Free energy of the five-state Potts ferromagnet on the bilayer triangular lattice

The infinite bilayer triangular lattice has sites A and B in each cell (x,y). The bonds are A–A(1,0), A–A(0,1), A–A(1,−1), A–B, B–B(1,0), B–B(0,1), B–B(1,−1) and their translates, where a bare letter means cell 0. Each site has one of the colours a, b, c, d, e, and δᵢⱼ is 1 for equal colours and 0 otherwise. The Boltzmann weight has a factor (5/3)^δᵢⱼ for each bond. Z sums these weights on a box of N sites with free boundaries. Bound p = lim (ln Z)/N, which is −βf per site.

Bounds are rounded outwards (lower ones down, upper ones up). Gaps and percentages come from the printed numbers, unless stated otherwise.

The best product state found is uniform. By Gibbs–Bogoliubov, p is at least any state's entropy plus its mean log weight, here ln 5 + (7/10) ln(5/3), so p ≥ 1.9670.

Order the sites by y, then x, then letter, and write the weight as a product of one factor W per site, which depends on that site and on a few earlier ones, its shield. Summing over the last site turns its W into a number R(shield), and so on backwards, so each site multiplies Z by between min R and max R. Moving a positive factor from some sites in one W to their translates in another leaves p unchanged, and can make R more even. Each site is numbered 0, and its shield 1, 2, … is the first k of its list, but always includes those before the semicolon, with which it interacts.
A: A(−1,0), A(1,−1), A(0,−1); B(−1,0), A(2,−1), B(1,−1), B(0,−1), B(2,−1)
B: A, B(−1,0), B(1,−1), B(0,−1); B(2,−1), A(−1,0), A(2,−1), B(3,−1)
Shield states are listed up to permuting the colours.

With nothing moved, only the sites that interact with site 0 matter.
A: W = (5/3)^(δ₀₁ + δ₀₂ + δ₀₃), so R(aaa) = 125/27 + 4 = 233/27, R(aab) = R(aba) = R(abb) = 25/9 + 5/3 + 3 = 67/9, R(abc) = 3×5/3 + 2 = 7.
B: W = (5/3)^(δ₀₁ + δ₀₂ + δ₀₃ + δ₀₄), so R(aaaa) = 625/81 + 4 = 949/81, R(aaab) = R(aaba) = R(abaa) = R(abbb) = 125/27 + 5/3 + 3 = 251/27, R(aabb) = R(abab) = R(abba) = 2×25/9 + 3 = 77/9, R(abcd) = 4×5/3 + 1 = 23/3, and otherwise R = 73/9.
Hence 7 × 23/3 ≤ e^(2p) ≤ 233/27 × 949/81, and 1.991 ≤ p ≤ 2.309.

At k = 3, move factors from 1,3 of A to 0,2 of A; 2,3 of A to 0,1 of A; 2,4 of B to 0,3 of B and 3,4 of B to 0,2 of B.
A: W = (5/3)^(δ₀₁ + δ₀₂ + δ₀₃) · (11/10)^(δ₀₁ + δ₀₂ − δ₁₃ − δ₂₃), so R(aaa) = 4.6296 + 4×0.8264 ≈ 7.935, R(aab) = 3.361 + 1.667 + 3 = 8.028, R(aba) = R(abb) = 2.778 + 1.667 + 3×0.909 = 7.172, R(abc) = 2×1.833 + 1.667 + 2 = 7.333.
B: W = (5/3)^(δ₀₁ + δ₀₂ + δ₀₃ + δ₀₄) · (8/7)^(δ₀₂ + δ₀₃ − δ₂₄ − δ₃₄), so R(aaaa) = 7.716 + 4×0.766 = 10.78, R(aaab) = 10.71, R(aaba) = R(abaa) = 8.921, R(aabb) = R(abab) = 8.181, R(aabc) = R(abac) = 8.746, R(abba) = 9.406, R(abbb) = 8.203, R(abbc) = 8.961, R(abca) = 8.587, R(abcb) = R(abcc) = 1.458 + 2.778 + 1.667 + 2×0.875 = 7.653, R(abcd) = 8.143.
Hence, rounding outwards, 7.171 × 7.652 ≤ e^(2p) ≤ 8.028 × 10.78, and 2.002 ≤ p ≤ 2.231.

Next, arbitrary moved factors are optimized for each side separately, the lower one by a local search. The upper bound is then the Markov entropy decomposition, which replaces the entropy per site by that of a site given its shield. Gaps are relative to Δ = p − 1.9670, the gain over uniformly random states, which is 0.107 at the midpoint of the best bounds.
k | shield states | p ≥ | p ≤ | gap/Δ | time
3 | 20 | 2.022 | 2.227 | 192% | 0.08 s
4 | 30 | 2.027 | 2.180 | 143% | 0.09 s
5 | 104 | 2.041 | 2.133 | 86% | 0.1 s
6 | 404 | 2.047 | 2.128 | 76% | 0.2 s
7 | 1,710 | 2.056 | 2.100 | 41% | 0.9 s
8 | 7,690 | 2.058 | 2.089 | 29% | 9 s

Adding B(0,−1) for A and A(2,−1) for B at k = 7 divides the gap by 1.8, while adding B(1,−1) for A and A(−1,0) for B at k = 6 removes 12% of it. The Bethe approximation, 2.0475, lies 9.8% of Δ below the best lower bound. At k = 6, the upper bound is 2.309 with nothing moved, no better with one-site factors, 2.137 with pairs and 2.128 with triples, as with all factors. Leaving one site that doesn't interact with site 0 out of a k = 6 shield raises the unrounded upper bound by these shares of Δ: for A, B(−1,0) 7.6%, A(2,−1) 15%, B(1,−1) 3.7%; for B, B(2,−1) 11%, A(−1,0) 0.22%.

The local distribution that attains the k = 8 upper bound has, uncertified, ⟨δᵢⱼ⟩ = 0.404, against 0.200 in the product state. With the weight (5/3)^(δᵢⱼ) changed to w^(δᵢⱼ), w = 5/4 gives p ≤ 1.782 and w = 20/9 gives p ≤ 2.814. As p is convex in ln w, with slope (7/2)⟨δᵢⱼ⟩, chords to p ≥ 2.058 prove 0.27 ≤ ⟨δᵢⱼ⟩ ≤ 0.76, averaged over bonds. For the entropy s = p − (7/2)⟨δᵢⱼ⟩ ln(5/3) that means 0.69 ≤ s ≤ 1.61, out of ln 5 = 1.609.